Casimir bounds for Cu₁₁ as an 11-site fragment of the triangular lattice

All 11 sites are Cu²⁺ (s = 1/2). H = Σ J Sᵢ·Sⱼ over 16 bonds (model values, cm⁻¹):
J = 30 on 1–2, 2–3, 3–4, 3–5, 3–6, 4–6, 4–7, 5–6, 5–8, 6–7, 6–8, 6–9, 7–9, 8–9, 9–10, 10–11
Bound E₀, the lowest of its 2048 energies, by splitting H into solvable pieces.

Bounds are rounded outwards (lower ones down, upper ones up). Gaps, the slack and its shares come from the printed numbers.

If H is a sum of pieces, E₀ is at least the sum of their lowest eigenvalues. S(A) sums the spins on the sites A, so S(A)² = Σ s(s+1) + 2Σ Sᵢ·Sⱼ. Two such spins of sizes a and b, coupled to c (written a ⊗ b → c), have S(A)·S(B) = [c(c+1) − a(a+1) − b(b+1)]/2. Images are under the 4 symmetries generated by (4 5)(7 8) and (1 11)(2 10)(3 9)(4 7)(5 8).

Minimizing each bond, E₀ ≥ −16×30×(1/2)×(1/2 + 1) = −360. That would need S₆·S(3,4,5,7,8,9) = −6×0.75 = −4.5, below its minimum −2.

A star is a site with some of its neighbours. A linear program shares the couplings among stars:
  15 S₆·S(3,4,5,7,8,9) ≥ −15×(1/2)×(3 + 1) = −30
  15 S₃·S(4,5,6) ≥ −15×(1/2)×(3/2 + 1) = −18.75; likewise S₉·S(6,7,8)
  15 S₄·S(3,6,7) ≥ −15×(1/2)×(3/2 + 1) = −18.75; likewise S₅·S(3,6,8), S₇·S(4,6,9) and S₈·S(5,6,9)
  30 S₂·S(1,3) ≥ −30×(1/2)×(1 + 1) = −30; likewise S₁₀·S(9,11)
Pairs in several pieces get their full J: 2×15 = 30 on 3–4, 3–6, 4–6, 4–7 (and pairs equivalent by symmetry). So E₀ ≥ −30 − 2×18.75 − 4×18.75 − 2×30 = −202.5. No weights do better: ⟨Sᵢ·Sⱼ⟩ = −0.75 on 1–2, 10–11; −0.25 on 2–3, 3–6, 6–9, 9–10; −0.5 on 3–4, 3–5, 7–9, 8–9; −0.375 on 4–6, 4–7, 5–6, 5–8, 6–7, 6–8 obeys all such inequalities at this energy. But it makes S(3,4,6)² = 2.25 + 2×(−0.5 − 0.25 − 0.375) = 0, below its minimum 0.75.

Adding triangles:
  30 S₂·S(1,3) ≥ −30×(1/2)×(1 + 1) = −30; likewise S₁₀·S(9,11)
  7.5 S₃·S(4,5) ≥ −7.5×(1/2)×(1 + 1) = −7.5; likewise S₉·S(7,8)
  7.5 S(3,4,6)² ≥ 7.5×(1/2)×(3/2) = 5.625; likewise S(3,5,6)², S(6,7,9)² and S(6,8,9)²
  7.5 S₄·S(3,7) ≥ −7.5×(1/2)×(1 + 1) = −7.5; likewise S₅·S(3,8), S₇·S(4,9) and S₈·S(5,9)
  7.5 S(4,6,7)² ≥ 7.5×(1/2)×(3/2) = 5.625; likewise S(5,6,8)²
Pairs in several pieces get their full J: 15 + 2×7.5 = 30 on 3–4, 4–7; 2×15 = 30 on 3–6, 4–6 (and pairs equivalent by symmetry). Subtract the squares' s(s+1) terms, 135×0.75 = 101.25. So E₀ ≥ −2×30 − 2×7.5 + 4×5.625 − 4×7.5 + 2×5.625 − 101.25 = −172.5. Bicliques such as S(3,6)·S(4,5) gain nothing.

S(A)², S(B)² and S(A)·S(B) commute, so mixed pieces are solvable too, bonded or not:
  25 S₆·S(3,4,5,7,8,9) + 10 S(3,4,5,7,8,9)² is least at 1/2 ⊗ 1 → 1/2: 25×(−1) + 10×2 = −5
  −10 S₃·S(6,7,8,9) + 2.5 S(6,7,8,9)² is least at 1/2 ⊗ 1 → 3/2: −10×0.5 + 2.5×2 = 0 [2 images]
  −10 S₄·S(5,6,8,9) + 2.5 S(5,6,8,9)² is least at 1/2 ⊗ 1 → 3/2: −10×0.5 + 2.5×2 = 0 [4 images]
  30 S₂·S(1,3) ≥ −30×(1/2)×(1 + 1) = −30; likewise S₁₀·S(9,11)
  −5 S₃·S₇ ≥ −5×(1/2)×(1/2) = −1.25; likewise S₃·S₈, S₄·S₉ and S₅·S₉
  −5 S₄·S₅ ≥ −5×(1/2)×(1/2) = −1.25; likewise S₇·S₈
Pairs in several pieces get their full J: 20 + 2×5 = 30 on 3–4, 4–7; 25 + 3×5 − 10 = 30 on 3–6, 4–6; 20 + 5 − 5 − 2×10 = 0 on 3–7, 4–5; 20 − 2×10 = 0 on 3–9, 4–8 (and pairs equivalent by symmetry). Subtract the squares' s(s+1) terms, 120×0.75 = 90. So E₀ ≥ −5 − 2×30 − 4×1.25 − 2×1.25 − 90 = −162.5.

Any state's mean energy bounds E₀ from above. A collinear state with 2, 4, 5, 9, 11 down frustrates 3–6, 6–7, 6–8 and gives −13×7.5 + 3×7.5 = −75. In a coupled state Sᵢ acts as gᵢS(A) (projection theorem), with g = 1 at first. Joining A to B adds the energy K times the product S(A)·S(B), where K = Σ J gᵢgⱼ over the bonds between them:
  Align S(1,3) to 1: g = 1/2.
  Align S(4,9) to 1: g = 1/2.
  S(4,9) with S₇, 1 ⊗ 1/2 → 1/2: product (0.75 − 2 − 0.75)/2 = −1, K = 2×30×(1/2) = 30, energy −30; g scales by (2 − 1)/0.75 = 4/3 and −1/3.
  S₁₀ with S₁₁, 1/2 ⊗ 1/2 → 0: product (0 − 0.75 − 0.75)/2 = −0.75, K = 30, energy −22.5.
  S(4,7,9) with S₅, 1/2 ⊗ 1/2 → 1: product (2 − 0.75 − 0.75)/2 = 0.25, K = 0, energy 0; g scales by 1/2 and 1/2.
  S(4,5,7,9) with S₆, 1 ⊗ 1/2 → 1/2: product (0.75 − 2 − 0.75)/2 = −1, K = 2×30×(1/3) + 30×(1/2) + 30×(−1/6) = 30, energy −30; g scales by (2 − 1)/0.75 = 4/3 and −1/3.
  S(1,3) with S₂, 1 ⊗ 1/2 → 1/2: product (0.75 − 2 − 0.75)/2 = −1, K = 2×30×(1/2) = 30, energy −30; g scales by (2 − 1)/0.75 = 4/3 and −1/3.
  S(1,2,3) with S₈, 1/2 ⊗ 1/2 → 1: product (2 − 0.75 − 0.75)/2 = 0.25, K = 0, energy 0; g scales by 1/2 and 1/2.
  S(1,2,3,8) with S(4,5,6,7,9), 1 ⊗ 1/2 → 1/2: product (0.75 − 2 − 0.75)/2 = −1, K = 30×(1/3)×(4/9) + 30×(1/3)×(2/3) + 30×(−1/3)×(1/3) + 30×(1/2)×(2/3) + 30×(−1/3)×(1/2) + 30×(4/9)×(1/2) = 175/9, energy −175/9.
So E₀ ≤ −3×30 − 22.5 − 175/9 = −2375/18, with S = 1/2 carried by S(1…9).

method | certified E₀ | relative gap to −145.88
16 bonds | ≥ −360.00 | 147%
+ 97 stars | ≥ −202.50 | 39%
+ 6 triangles | ≥ −172.50 | 18%
+ 6 bicliques | ≥ −172.50 | 18%
15 pieces as above | ≥ −162.50 | 11%
SDP, ⟨O†O⟩ ≥ 0 for O linear in the spins (22 moments, <0.1 s) | ≥ −241.88 | 66%
SDP, O quadratic (322 moments, 0.2 s) | ≥ −148.75 | 2.0%
collinear | ≤ −75.00 | 49%
coupled | ≤ −131.94 | 9.6%
diagonalization (blocks ≤ 165, <0.1 s) | −145.89 to −145.88 | 0

Uncertified ⟨Sᵢ·Sⱼ⟩, averaged over images, in the ground state (coupled state in brackets): −0.666 (−0.625) on 1–2, −0.264 (−0.250) on 2–3, −0.308 (−0.273) on 3–4, −0.189 (−0.111) on 3–6, −0.143 (−0.125) on 4–6, −0.411 (−0.417) on 4–7. The last split's slack, −145.88 + 162.5 = 16.62, divides among its pieces by how far their means in that state (from unrounded correlations) exceed their minima:
piece | mean | minimum | share with images
−10 S₄·S(5,6,8,9) + 2.5 S(5,6,8,9)² | 1.28 | 0 | 31%
30 S₂·S(1,3) | −27.88 | −30 | 26%
−10 S₃·S(6,7,8,9) + 2.5 S(6,7,8,9)² | 1.82 | 0 | 22%
25 S₆·S(3,4,5,7,8,9) + 10 S(3,4,5,7,8,9)² | −3.6 | −5 | 8%
−5 S₃·S₇ | −0.90 | −1.25 | 8%
−5 S₄·S₅ | −0.86 | −1.25 | 5%

Diagonalization finds S = 1/2 for the ground state. It puts other total spins, led by 3/2, above −122.60, so at least 23.28 cm⁻¹ higher.